Ising model on the cubic lattice of linked octahedra, with J₁, J₂, J₃, J₄, J₅ and h

The infinite cubic lattice of linked octahedra consists of the integer points (x, y, z) with exactly two coordinates divisible by 3, with metric R² = x² + y² + z². Each site has a spin σ = ±1, and H = Σ J σᵢσⱼ − Σ h σᵢ, counting each pair once, with couplings labelled by symmetry class.

class | R² | example | pairs per site
1 | 1 | (1,0,0) to (2,0,0) | 1/2
2 | 2 | (1,0,0) to (0,1,0) | 2
3 | 4 | (−1,0,0) to (1,0,0) | 1/2
4 | 5 | (2,0,0) to (0,1,0) | 4
5 | 8 | (2,0,0) to (0,2,0) | 2

Bound the ground-state energy per site, E₀, for (J₁, J₂, J₃, J₄, J₅, h) = (3, 2, 1, −1, −1, 5), (6, 3, 2, 1, −1, 26), (10, 3, 4, 2, −2, 26) and (12, 3, 3, 4, 2, 41).

With spatial averages M = ⟨σ⟩ and C = ⟨σᵢσⱼ⟩, the energy per site is E = (1/2)J₁C₁ + 2J₂C₂ + (1/2)J₃C₃ + 4J₄C₄ + 2J₅C₅ − hM. An inequality that holds in every state of a small cluster can be averaged over all the cluster's symmetry images. That makes it a linear constraint on these moments in any configuration, periodic or not. Below, a, b, c, … are the values on a cluster's sites, in order, and brackets give the classes of their pairs. Each step adds a constraint that the last optimum violates, and minimizes E again. The steps were picked from a wider search, with the final certificate known.

For (3, 2, 1, −1, −1, 5), E = −5M + (3/2)C₁ + 4C₂ + (1/2)C₃ − 4C₄ − 2C₅. Term by term, E ≥ −17 at the moments (M, C₁, C₂, C₃, C₄, C₅) = (1, −1, −1, −1, 1, 1).
On the pair a (1,0,0), b (0,1,0) [in class 2], L₁ = ⟨(1−a)(1−b)⟩ = 1 − 2M + C₂ ≥ 0. It was −2 at the last optimum; now linear programming gives E ≥ −12 at (0, −1, −1, −1, 1, 1).
On the triangle a (1,0,0), b (2,0,0), c (0,2,0) [ab in class 1; ac in 4; bc in 5], ⟨(a+b−c)²⟩ = 3 + 2C₁ − 2C₄ − 2C₅ ≥ 1, as the sum is odd, so L₂ = 1 + C₁ − C₄ − C₅ ≥ 0. It was −2; now E ≥ −9 at (0, 1, −1, −1, 1, 1).
On (2,0,0), (0,1,0), (0,0,1) [bc in 2; ab, ac in 4], (b+c−a)² ≥ 1 gives L₃ = 1 + C₂ − 2C₄ ≥ 0. It was −2; now E ≥ −13/2 at (0, 0, −1, −1, 0, 1).
On (1,0,0), (0,1,0), (0,0,1) [all pairs in class 2], (a+b+c)² ≥ 1 gives L₄ = 1 + 3C₂ ≥ 0. It was −2; now E ≥ −19/3 at (1/3, 1/3, −1/3, −1, 1/3, 1).
On (−1,0,0), (1,0,0), (0,2,0) [ab in 3; ac, bc in 4], (a+b−c)² ≥ 1 gives L₅ = 1 + C₃ − 2C₄ ≥ 0. It was −2/3; now E ≥ −6 at (1/3, 1/3, −1/3, −1/3, 1/3, 1).
On the tetrahedron a (1,0,0), b (2,0,0), c (0,1,0), d (0,0,1) [ab in 1; ac, ad, cd in 2; bc, bd in 4], ⟨(a−b+c+d−1)²⟩ = 5 − 4M − 2C₁ + 6C₂ − 4C₄ ≥ 1, so L₆ = 2 − 2M − C₁ + 3C₂ − 2C₄ ≥ 0. It was −2/3; now E ≥ −17/3 at (1/3, −1/3, −1/3, −1/3, 1/3, 1/3).
On the tetrahedron a (−1,0,0), b (1,0,0), c (0,2,0), d (0,0,1) [ad, bd in 2; ab in 3; ac, bc, cd in 4], ⟨(a+b−c+d−1)²⟩ = 5 − 4M + 4C₂ + 2C₃ − 6C₄ ≥ 1, so L₇ = 2 − 2M + 2C₂ + C₃ − 3C₄ ≥ 0. It was −2/3; now E ≥ −49/9 at (1/3, 1/9, −1/3, −1/3, 1/9, 1).
On the square a (0,−1,0), b (−1,0,0), c (1,0,0), d (0,1,0) [ab, ac, bd, cd in 2; ad, bc in 3], ⟨(a+b+c+d−1)²⟩ = 5 − 8M + 8C₂ + 4C₃ ≥ 1, so L₈ = 1 − 2M + 2C₂ + C₃ ≥ 0. It was −2/3; now E ≥ −16/3 at (1/2, 1/3, 0, 0, 1/3, 1).
On the regular octahedron a (0,0,−1), b (0,−1,0), c (−1,0,0), d (1,0,0), e (0,1,0), f (0,0,1) [ab, ac, ad, ae, bc, bd, bf, ce, cf, de, df, ef in 2; af, be, cd in 3], ⟨(a+b+c+d+e+f−3)²⟩ = 15 − 36M + 24C₂ + 6C₃ ≥ 1, so L₉ = 7 − 18M + 12C₂ + 3C₃ ≥ 0. It was −2; now E ≥ −47/9 at (2/3, 5/9, 1/3, 1/3, 5/9, 1).
The certificate is E + 47/9 = (7/6)L₁ + 2L₂ + (1/2)L₆ + (1/3)L₇ + (1/18)L₉, in which no term is negative. From above, a search of periodic cells suggests σ = −1 only at (0,0,−4), (0,0,1), (0,3,1), (−1,0,3), (1,0,3), (0,2,3), (0,4,3), (0,0,5), with periods (3,3,0), (3,−3,0), (3,0,9) (36-site cell). Per cell 8 of 18, 32 of 72, 4 of 18, 32 of 144 and 16 of 72 pairs are antiparallel, and the moments are (5/9, 1/9, 1/9, 5/9, 5/9, 5/9), so E₀ = −47/9.
Relative to the ordering energy (a uniformly random configuration’s energy minus this one’s), 47/9, the gap went 226%, 130%, 72%, 24%, 21%, 15%, 8.5%, 4.3%, 2.1%, 0, and dropping one constraint reopens it to 7.4% (L₁), 53% (L₂), 4.3% (L₆), 2.1% (L₇) or 2.1% (L₉). The simpler choice of σ = +1 everywhere has moments (1, 1, 1, 1, 1, 1), so the certificate's nonzero term is L₉ = 4, and it lies (1/18)·4 = 2/9 above the lower bound.

For (6, 3, 2, 1, −1, 26), E = −26M + 3C₁ + 6C₂ + C₃ + 4C₄ − 2C₅. With L₁ to L₉, E ≥ −88/3 at (1, −1, 1, −1/3, −1, 1).
On (2,0,0), (0,1,0) [in class 4], L₁₀ = ⟨(1−a)(1−b)⟩ = 1 − 2M + C₄ ≥ 0. It was −2; now E ≥ −148/9 at (7/9, −1, 5/9, 1/9, 5/9, −5/9).
On (1,0,0), (2,0,0) [in class 1], L₁₁ = ⟨(1−a)(1−b)⟩ = 1 − 2M + C₁ ≥ 0. It was −14/9; now E ≥ −134/9 at (7/9, 5/9, 5/9, 1/9, 5/9, 1).
On (−1,0,0), (1,0,0) [in class 3], L₁₂ = ⟨(1−a)(1−b)⟩ = 1 − 2M + C₃ ≥ 0. It was −4/9; now E ≥ −44/3 at (2/3, 1/3, 1/3, 1/3, 1/3, 1).
On a (0,0,−1), b (0,−1,0), c (−1,0,0), d (1,0,0), e (2,0,0), f (0,1,0), g (0,2,0), k (0,0,1), l (0,0,2) [de, fg, kl in 1; ab, ac, ad, af, bc, bd, bk, cf, ck, df, dk, fk in 2; ak, bf, cd in 3; ae, ag, be, bl, cg, cl, dg, dl, ef, ek, fl, gk in 4; eg, el, gl in 5; al, bg, ce in a further class 6′, with R² = 9], ⟨(a+b+2c+d−e+f+g+k+l−5)²⟩ = 37 − 80M + 2C₁ + 32C₂ + 8C₃ + 12C₄ − 2C₅ ≥ 1, so L₁₃ = 18 − 40M + C₁ + 16C₂ + 4C₃ + 6C₄ − C₅ ≥ 0. It was −2/3; now E ≥ −102/7 at (5/7, 3/7, 3/7, 3/7, 3/7, 1).
The certificate is E + 102/7 = (26/7)L₁ + (13/7)L₂ + 5L₁₀ + L₁₁ + (3/7)L₁₂ + (1/7)L₁₃. Take σ = −1 only at (1,−3,0), (0,4,0), (0,0,1), (2,0,3), (0,2,3), (0,0,5), with periods (−3,3,3), (6,3,0), (3,0,6) (42-site cell). Per cell 6 of 21, 24 of 84, 6 of 21, 48 of 168 and 0 of 84 pairs are antiparallel, which matches the optimum, so E₀ = −102/7.
Relative to the ordering energy, 102/7, the gap went 101%, 13%, 2.2%, 0.65%, 0, and dropping one constraint reopens it to 2.8% (L₁), 22% (L₁₀), 9.8% (L₁₁), 1.1% (L₁₂) or 0.65% (L₁₃). Dropping just L₂ costs nothing. As M = 5/7 − (8/7)L₁ − (1/14)L₂ − (1/2)L₁₀ − (2/7)L₁₂ + (1/14)L₁₃, any configuration within ε of E₀ has 5/7 − (2/3)ε ≤ M ≤ 5/7 + (1/2)ε.

For (10, 3, 4, 2, −2, 26), E = −26M + 5C₁ + 6C₂ + 2C₃ + 8C₄ − 4C₅. With L₁ to L₁₃, E ≥ −59/3 at (0, −1, −1/3, −1/3, −1, 1).
On the sites of L₅, (a+b+c)² ≥ 1 gives L₁₄ = 1 + C₃ + 2C₄ ≥ 0. It was −4/3; now E ≥ −93/5 at (1/5, −3/5, −1/3, 1/5, −3/5, 1).
On the sites of L₆, ⟨(a+b+c+d−1)²⟩ = 5 − 8M + 2C₁ + 6C₂ + 4C₄ ≥ 1, so L₁₅ = 2 − 4M + C₁ + 3C₂ + 2C₄ ≥ 0. It was −8/5; now E ≥ −17 at (17/43, −9/43, 3/43, −9/43, −9/43, 1).
On a (0,0,−1), b (0,−1,0), c (−1,0,0), d (1,0,0), e (2,0,0), f (0,1,0), g (0,2,0), k (0,0,1), add these lines, whose means follow the arrows:
  −3(a + b + c + d + e + f + g + k) → −24M
  de + fg → 2C₁
  ab + ac + ad + af + bc + bd + bk + cf + ck + df + dk + fk → 12C₂
  ak + bf + cd → 3C₃
  2(be + cg) + ae + ag + dg + ef + ek + gk → 10C₄
  −eg → −C₅
Over 2⁸ states the least sum is −10, so L₁₆ = 10 − 24M + 2C₁ + 12C₂ + 3C₃ + 10C₄ − C₅ ≥ 0. It was −120/43; now E ≥ −47/3 at (1/3, −1/3, 1/3, −1/3, −1/3, 1).
The certificate is E + 47/3 = (8/3)L₁₀ + 4L₁₁ + (1/3)L₁₂ + (1/6)L₁₄ + (1/2)L₁₆ + (7/2)(1 − C₅). Take σ = −1 only where x + y − z ≡ 1, 5 mod 9 (18-site cell). Per cell 6 of 9, 12 of 36, 6 of 9, 48 of 72 and 0 of 36 pairs are antiparallel, which matches the optimum, so E₀ = −47/3.
Relative to the ordering energy, 47/3, the gap went 26%, 19%, 8.5%, 0, and dropping one constraint reopens it to 19% (L₁₀), 2.1% (L₁₁), 2.1% (L₁₂), 2.1% (L₁₄) or 8.5% (L₁₆). For general couplings the multipliers are (4J₄ + h − J₁ − 4J₂ − J₃)/3 on L₁₀, (3J₁ − 2J₂)/6 on L₁₁, (2J₃ + h − J₁ − 2J₂ − 8J₄)/6 on L₁₂, (J₁ − J₂ + J₃ + 8J₄ − h)/6 on L₁₄, J₂/6 on L₁₆ and (−J₂ − 12J₅)/6 on (1 − C₅). Varying h alone, the proof holds for 24 ≤ h ≤ 27.

For (12, 3, 3, 4, 2, 41), E = −41M + 6C₁ + 6C₂ + (3/2)C₃ + 16C₄ + 4C₅. With L₁ to L₁₆, E ≥ −123/5 at (3/10, −2/5, 2/15, −1/5, −2/5, −1).
On (2,0,0), (0,2,0), (0,0,1) [ac, bc in 4; ab in 5], (a+b+c)² ≥ 1 gives L₁₇ = 1 + 2C₄ + C₅ ≥ 0. It was −4/5; now E ≥ −47/2 at (1/2, 0, 0, 2/3, 0, −1).
On (2,0,0), (0,2,0) [in class 5], L₁₈ = ⟨(1−a)(1−b)⟩ = 1 − 2M + C₅ ≥ 0. It was −1; now E ≥ −43/2 at (1/3, −1/3, 1/9, 1/9, −1/3, −1/3).
On a (0,−1,0), b (−2,0,0), c (−1,0,0), d (1,0,0), e (2,0,0), f (0,1,0), g (0,2,0), k (0,0,1), l (0,0,2), add:
  −3(b + e + g) − 4(a + c + d) − 5(f + k) − 7l → −38M
  2kl + bc + de + fg → 5C₁
  ac + ad + ak + cf + ck + df + dk + fk → 8C₂
  af + cd → 2C₃
  2(al + cl + dl + fl) + ab + ae + bf + bk + cg + dg + ef + ek + gk → 17C₄
  bl + el + gl → 3C₅
Over 2⁹ states the least sum is −15, so L₁₉ = 15 − 38M + 5C₁ + 8C₂ + 2C₃ + 17C₄ + 3C₅ ≥ 0. It was −44/9; now E ≥ −107/6 at (1/3, −1/3, 1/2, 1, −1/3, −1/3).
On a (0,0,−2), b (0,0,−1), c (0,−2,0), d (0,−1,0), e (−2,0,0), f (−1,0,0), g (1,0,0), k (2,0,0), l (0,1,0), m (0,2,0), o (0,0,1), p (0,0,2), add:
  −10(b + d + f + g + l + o) − 11(a + c + e + k + m + p) → −126M
  3(ab + cd + ef + gk + lm + op) → 18C₁
  bd + bf + bg + bl + df + dg + do + fl + fo + gl + go + lo → 12C₂
  bo + dl + fg → 3C₃
  2(ad + af + ag + al + bc + be + bk + bm + cf + cg + co + de + dk + dp + el + eo + fm + fp + gm + gp + kl + ko + lp + mo) → 48C₄
  2(ae + am + ce + cp + km + kp) + ac + ak + ck + em + ep + mp → 18C₅
Over 2¹² states the least sum is −51, so L₂₀ = 17 − 42M + 6C₁ + 4C₂ + C₃ + 16C₄ + 6C₅ ≥ 0. It was −10/3; now E ≥ −2117/126 at (4/7, 1/7, 1/7, 11/21, 1/7, 29/63).
On the sites of L₂₀, add:
  −8(a + c + e + k + m + p) − 12(b + d + f + g + l + o) → −120M
  2(ab + cd + ef + gk + lm + op) → 12C₁
  2(bd + bf + bg + bl + df + dg + do + fl + fo + gl + go + lo) → 24C₂
  2(bo + dl + fg) → 6C₃
  2(ad + af + ag + al + bc + be + bk + bm + cf + cg + co + de + dk + dp + el + eo + fm + fp + gm + gp + kl + ko + lp + mo) → 48C₄
  2ac + em + ep + km + kp → 6C₅
Over 2¹² states the least sum is −48, so L₂₁ = 8 − 20M + 2C₁ + 4C₂ + C₃ + 8C₄ + C₅ ≥ 0. It was −4/9; now E ≥ −233/14 at (3/7, −1/7, 1/7, 1, −1/7, 3/7).
The certificate is E + 233/14 = (3/14)L₁₀ + (13/14)L₁₁ + (5/14)L₁₉ + (3/7)L₂₀ + (5/14)L₂₁. Take σ = −1 only at (0,0,−1), (0,3,−1), (2,−3,0), (1,0,0), (5,0,0), (1,3,0), (0,4,0), (0,0,1), (0,2,3), (0,3,4), (0,0,5), (0,0,7), with periods (3,0,3), (3,6,0), (−3,3,6) (42-site cell). Per cell 12 of 21, 28 of 84, 8 of 21, 96 of 168 and 24 of 84 pairs are antiparallel, and the moments are (3/7, −1/7, 1/3, 5/21, −1/7, 3/7), so E₀ = −233/14.
Relative to the ordering energy, 233/14, the gap went 48%, 41%, 29%, 7.2%, 0.95%, 0, and dropping one constraint reopens it to 0.45% (L₁₀), 2.0% (L₁₁), 3.6% (L₁₉), 7.2% (L₂₀) or 0.95% (L₂₁). The simpler choice of σ = −1 only at (−1,0,0), (1,0,0), (0,1,0), (2,3,0), (0,5,0), with periods (3,0,3), (0,3,3), (3,3,−3) (18-site cell) has moments (4/9, −1/9, 2/9, 1/3, −1/18, 1/3), so the certificate's nonzero terms are L₁₀ = 1/18 and L₁₉ = 1/18, and it lies (3/14)·(1/18) + (5/14)·(1/18) = 2/63 above the lower bound.

The searches whose results were kept took 1 s.